Three strictly correlated electrons in a row of three Gaussian dots

On a continuous line, the density ρ is a sum of normalized peaks, with weights 1.1 for exp(−x²), 1 for exp(−(x − 3)²) and 0.9 for exp(−2(x − 5)²). Pairs at distance d repel with w = exp(−d/4). V is the least mean repulsion of any plan, a joint distribution of the three positions with density ρ.

Bounds on the repulsion are rounded outwards (lower ones down, upper ones up), but the terms of a sum to the nearest. Gaps come from the printed numbers.

Let N(x) be the mean number to the left of x. For falling, convex w, Seidl's plan is optimal (Colombo, De Pascale and Di Marino): draw t uniformly from (0, 1), and put the electrons where N(x) = t, t + 1 and t + 2. It keeps the count in every interval as steady as whole numbers allow. Here the electrons' territories meet at x = 0.94 and 3.87.

To bound its energy, cut t into K equal slices. Since w is convex, a pair's mean repulsion in a slice is at least w at its mean distance (Jensen), and at most the chord of w there, drawn across all distances that the positions' ranges allow (w at the least, if they are unbounded). For K = 5, with the chords from unrounded positions:
t | ranges of the positions | mean positions | repulsion ≥ | ≤
0 to 0.2 | −∞ to −0.64, 0.94 to 2.10, 3.87 to 4.45 | −1.03, 1.52, 4.17 | 0.5286 + 0.2725 + 0.5156 ≥ 1.316 | 1.525
0.2 to 0.4 | −0.64 to −0.25, 2.10 to 2.63, 4.45 to 4.79 | −0.433, 2.393, 4.631 | 0.4934 + 0.2820 + 0.5715 ≥ 1.346 | 1.355
0.4 to 0.6 | −0.25 to 0.08, 2.63 to 3.00, 4.79 to 5.07 | −0.081, 2.819, 4.934 | 0.4843 + 0.2854 + 0.5893 ≥ 1.359 | 1.364
0.6 to 0.8 | 0.08 to 0.43, 3.00 to 3.37, 5.07 to 5.38 | 0.25, 3.18, 5.22 | 0.4807 + 0.2887 + 0.6005 ≥ 1.369 | 1.375
0.8 to 1 | 0.43 to 0.94, 3.37 to 3.87, 5.38 to ∞ | 0.654, 3.599, 5.670 | 0.4789 + 0.2854 + 0.5959 ≥ 1.360 | 1.497

Averaging over the slices, with the last upper bound standing for V in gap/V:
K | V ≥ | V ≤ | gap/V | time
1 | 1.34 | 2.49 | 85% | 0.02 s
2 | 1.34 | 1.69 | 26% | 0.01 s
5 | 1.3500 | 1.4232 | 5.4% | 0.04 s
20 | 1.3506 | 1.3586 | 0.59% | 0.2 s
100 | 1.35071 | 1.35162 | 0.067% | 0.5 s
500 | 1.350727 | 1.350859 | 0.0098% | 2 s

The dual certificate is the Kantorovich potential u, whose slope at x is the leftward force from the other electrons when one is at x. With u(−∞) = 0, uncertified and from unrounded positions:
x | ρ | N(x) | the others | u′ | u
−1.5 | 0.065 | 0.019 | 1.0, 3.9 | 0.20 | 0.80
−1 | 0.23 | 0.087 | 1.4, 4.1 | 0.21 | 0.91
−0.5 | 0.48 | 0.264 | 2.3, 4.6 | 0.19 | 1.01
0 | 0.62 | 0.550 | 2.9, 5.0 | 0.19 | 1.10
0.5 | 0.48 | 0.836 | 3.4, 5.5 | 0.19 | 1.20
1 | 0.24 | 1.016 | −1.5, 3.9 | −0.01 | 1.28
1.5 | 0.12 | 1.098 | −1.0, 4.2 | −0.01 | 1.27
2 | 0.22 | 1.176 | −0.7, 4.4 | 0.01 | 1.28
2.5 | 0.44 | 1.340 | −0.4, 4.7 | 0.02 | 1.28
3 | 0.56 | 1.600 | 0.1, 5.1 | 0.03 | 1.30
3.5 | 0.45 | 1.861 | 0.6, 5.5 | 0.03 | 1.31
4 | 0.30 | 2.042 | −1.3, 1.1 | −0.19 | 1.30
4.5 | 0.50 | 2.226 | −0.6, 2.2 | −0.21 | 1.20
5 | 0.73 | 2.548 | 0.0, 2.9 | −0.22 | 1.09
5.5 | 0.44 | 2.857 | 0.5, 3.5 | −0.22 | 0.98
6 | 0.097 | 2.980 | 0.9, 3.8 | −0.21 | 0.87

Moving the peaks, with their shapes fixed (K = 200):
centres | V ≥ | V ≤
0, 1.5, 2.5 | 1.91837 | 1.91886
0, 2.25, 3.75 | 1.61465 | 1.61509
0, 4.5, 7.5 | 0.95460 | 0.95495
0, 6, 10 | 0.68930 | 0.68965